The mixture A₂B in a two-dimensional trap, with Coulomb forces

Two bosons A of mass 1 and one particle B of mass 4 move in ℝ², each with p²/2m + ½mx² (ħ = ω = 1). A pair at distance r has V = 9/r for AA and V = 3/r for AB. E is the ground-state energy.

Bounds, including those on the pairs' levels, are rounded outwards (lower ones down, upper ones up). The gap and its percentage come from the printed numbers.

The total mass is 2 + 4 = 6. Post's identity makes H − 1 a sum of pair terms ½wp² + ½kr² + V, with k = mm′/6 and w = (m + m′)²/(6mm′). Bazley's projection certifies their levels.
pair | number | k | w | √(wk) | first order | level ≥
AA | 1 | 1/6 | 2/3 | 0.3333 | 0.3333 + 11.2798 | 3.8589
AB | 2 | 2/3 | 25/24 | 0.8333 | 0.8333 + 4.7560 | 3.4336
So E ≥ 1 + 3.8589 + 2 × 3.4336 = 11.7261.

The internal kinetic energy of A₂ can be reshared, since any normalized mix of pᵢ − P/N, pⱼ − P′/N′ and two species' relative momentum is conjugate to r, with P and P′ their total momenta. A share s from N bosons of total mass M gives like pairs w = 4s/M, and n unlike pairs √w = Σ√(s(N − 1)²/Mn) + √((M + M′)²/6MM′n). A gives 0.35 (was 1/3) to AA and 0.65 (was 2/3) to AB (0.34 s to optimize).
pair | w, rounded down | √(wk) | first order | level ≥
AA | 0.35 × 2 ≥ 0.70000 | 0.3416 | 0.3416 + 11.1431 | 3.8660
AB | [√(0.65 × 1/4) + √(3/8)]² ≥ 1.0312 | 0.8291 | 0.8291 + 4.7680 | 3.4301
Now E ≥ 1 + 3.8660 + 2 × 3.4301 = 11.7262.

From above take exp(−½Σar²), with a = −0.124 for AA and 0.377 for AB. A pair has ⟨r²⟩ = R and ⟨1/r⟩ = √(π/R), where R is its resistance in a network of conductances a. Modes within A have stiffness −2 × 0.124 + 1 × 0.377 = 0.129. Energies are rounded up.
pair | R | (1/2)a(1/m + 1/m′) | (1/2)kR | ⟨V⟩ | all such pairs
AA | 2/0.129 ≈ 15.504 | −0.1240 | 1.2920 | 4.0514 | 5.2194
AB | (1/2)/0.129 + 1/0.7540 ≈ 5.2022 | 0.2357 | 1.7341 | 2.3314 | 8.6024
With the centre of mass, E ≤ 14.8218.

So 11.7262 ≤ E ≤ 14.8218. The gap 3.0956 is 36% of the trial state's Σ|⟨V⟩| = 8.71, and resharing gained little. Gaussians of the unrounded widths overshoot the reshared levels by totals of 1.5000 for AA and 1.4690 for AB, leaving 0.1266 for the trial state's extra kinetic energy and rounding.

Scaling every V gives:
V for AB | A's share to AB | Post | reshared | upper
0.6/r | 0.63 | 5.712 | 5.713 | 6.336
12/r | 0.66 | 25.458 | 25.458 | 34.899